Ising network of seven spins with a uniform cavity mode

With Pauli matrices X, Y, Z, and no cut-off on the quanta, whose energy is the unit,
H = h + a†a + gV(a + a†), g = 0.3,
h = X₁ + X₂ + X₃ + X₄ + X₅ + X₆ + X₇ + 0.25(Z₁Z₂ + Z₂Z₃ + Z₂Z₇ + Z₃Z₄ + Z₃Z₅ + Z₃Z₆ + Z₄Z₅ + Z₆Z₇),
V = Z₁ + Z₂ + Z₃ + Z₄ + Z₅ + Z₆ + Z₇.
Enclose the lowest energy E.

Bounds are rounded outwards (lower ones down, upper ones up). Gaps come from the printed numbers.

h has the lowest level −7.121. With |A|² = A†A, dropping |a + gV|² leaves h − 0.09V² ≥ −7.752, where
V² = 7 + 2(Z₁Z₂ + Z₁Z₃ + Z₁Z₄ + Z₁Z₅ + Z₁Z₆ + Z₁Z₇ + Z₂Z₃ + Z₂Z₄ + Z₂Z₅ + Z₂Z₆ + Z₂Z₇ + Z₃Z₄ + Z₃Z₅ + Z₃Z₆ + Z₃Z₇ + Z₄Z₅ + Z₄Z₆ + Z₄Z₇ + Z₅Z₆ + Z₅Z₇ + Z₆Z₇).
The bound ignores the commutators
C = [h, V] = −2i(Y₁ + Y₂ + Y₃ + Y₄ + Y₅ + Y₆ + Y₇),
D = [V, C] = −4(X₁ + X₂ + X₃ + X₄ + X₅ + X₆ + X₇),
C†C = 28 + 8(Y₁Y₂ + Y₁Y₃ + Y₁Y₄ + Y₁Y₅ + Y₁Y₆ + Y₁Y₇ + Y₂Y₃ + Y₂Y₄ + Y₂Y₅ + Y₂Y₆ + Y₂Y₇ + Y₃Y₄ + Y₃Y₅ + Y₃Y₆ + Y₃Y₇ + Y₄Y₅ + Y₄Y₆ + Y₄Y₇ + Y₅Y₆ + Y₅Y₇ + Y₆Y₇).

Eigenstates have ⟨[H, Va]⟩ = ⟨(C − V)a − gV²⟩ = 0. Adding cg times this and its adjoint turns the square into |a + g(1 − c)V − gcC|², and leaves h − g²[(1 + c²)V² − c(1 − c)D + c²C†C]. Its lowest level, a lower bound on E for any c, is at least −7.497 at c = 0.15, −7.464 at 0.2, −7.458 at 0.25, −7.479 at 0.3 and −7.613 at 0.4 (near the best of eleven values tried, 60 ms in all). For c = 0.25 the operator is
h − 0.095625V² + 0.016875D − 0.005625C†C = −0.826875 + 0.9325(X₁ + X₂ + X₃ + X₄ + X₅ + X₆ + X₇) − 0.045(Y₁Y₂ + Y₁Y₃ + Y₁Y₄ + Y₁Y₅ + Y₁Y₆ + Y₁Y₇ + Y₂Y₃ + Y₂Y₄ + Y₂Y₅ + Y₂Y₆ + Y₂Y₇ + Y₃Y₄ + Y₃Y₅ + Y₃Y₆ + Y₃Y₇ + Y₄Y₅ + Y₄Y₆ + Y₄Y₇ + Y₅Y₆ + Y₅Y₇ + Y₆Y₇) + 0.05875(Z₁Z₂ + Z₂Z₃ + Z₂Z₇ + Z₃Z₄ + Z₃Z₅ + Z₃Z₆ + Z₄Z₅ + Z₆Z₇) − 0.19125(Z₁Z₃ + Z₁Z₄ + Z₁Z₅ + Z₁Z₆ + Z₁Z₇ + Z₂Z₄ + Z₂Z₅ + Z₂Z₆ + Z₃Z₇ + Z₄Z₆ + Z₄Z₇ + Z₅Z₆ + Z₅Z₇).

The adiabatic bound works with the coordinate q = (a + a†)/2 instead. The zero-point energy of an oscillator of frequency κ gives a†a ≥ (1 − κ²)q² − (1 − κ)/2, and what is left can be minimized at each q. The lowest level of h + 0.6qV is concave in q, so it lies above its chords, and its slope is at most 4.2 in size. At q = 0, ±0.4, …, ±2.8 it is at least −7.122, −7.248, −7.619, −8.219, −9.025, −10.007, −11.134, −12.379. With κ = 0.5 the worst piece is −6.419 − 1.5q + 0.75q² − 0.25, at q ≈ 1.000, so E ≥ −7.419. A finer and wider grid gives −7.393 at κ = 0.5, and a coherent state at q = 0 gives E ≤ −7.121.

Ritz gives −7.263 with 1 quantum, −7.298 with 2, −7.3152 with 4 and −7.3170539 with 8. From below, E ≥ x if every 128×128 pivot Fₙ = h + n − x − (n + 1)g²VFₙ₊₁⁻¹V is positive, where a completed square shows Fₙ ≥ n/2 for large n. With that and Ritz at 28 quanta, E is in [−7.3170622, −7.3170621] (0.4 s). Relative to the shift from h's level (≈ 0.196) the gaps are 222% (square), 72% (commutator) and 39% (adiabatic).

uncertified means | h | V² | D | C†C
lowest level at c = 0 | −6.90 | 9.40 | 27.48 | 20.45
at c = 0.25 | −6.95 | 8.86 | 27.52 | 21.85
Ritz state, with ⟨a†a⟩ ≈ 0.16 | −6.88 | 7.56 | 26.96 | 33.55

As g varies, with the lower bounds on the left:
g | square | commutator (c) | adiabatic (κ) | E | coherent state
0.075 | −7.153 | −7.137 (0.2) | −7.137 (0.97) | [−7.131, −7.130] | −7.121
0.15 | −7.251 | −7.186 (0.2) | −7.182 (0.88) | [−7.159, −7.158] | −7.121
0.225 | −7.433 | −7.280 (0.2) | −7.249 (0.75) | [−7.214, −7.213] | −7.121
0.3 | −7.752 | −7.458 (0.25) | −7.393 (0.5) | [−7.318, −7.317] | −7.121
0.45 | −9.946 | −9.751 (0.1) | −9.980 (0.05) | [−9.543, −9.542] | −9.481
0.6 | −16.583 | −16.523 (0.05) | −16.926 (0) | [−16.439, −16.438] | −16.417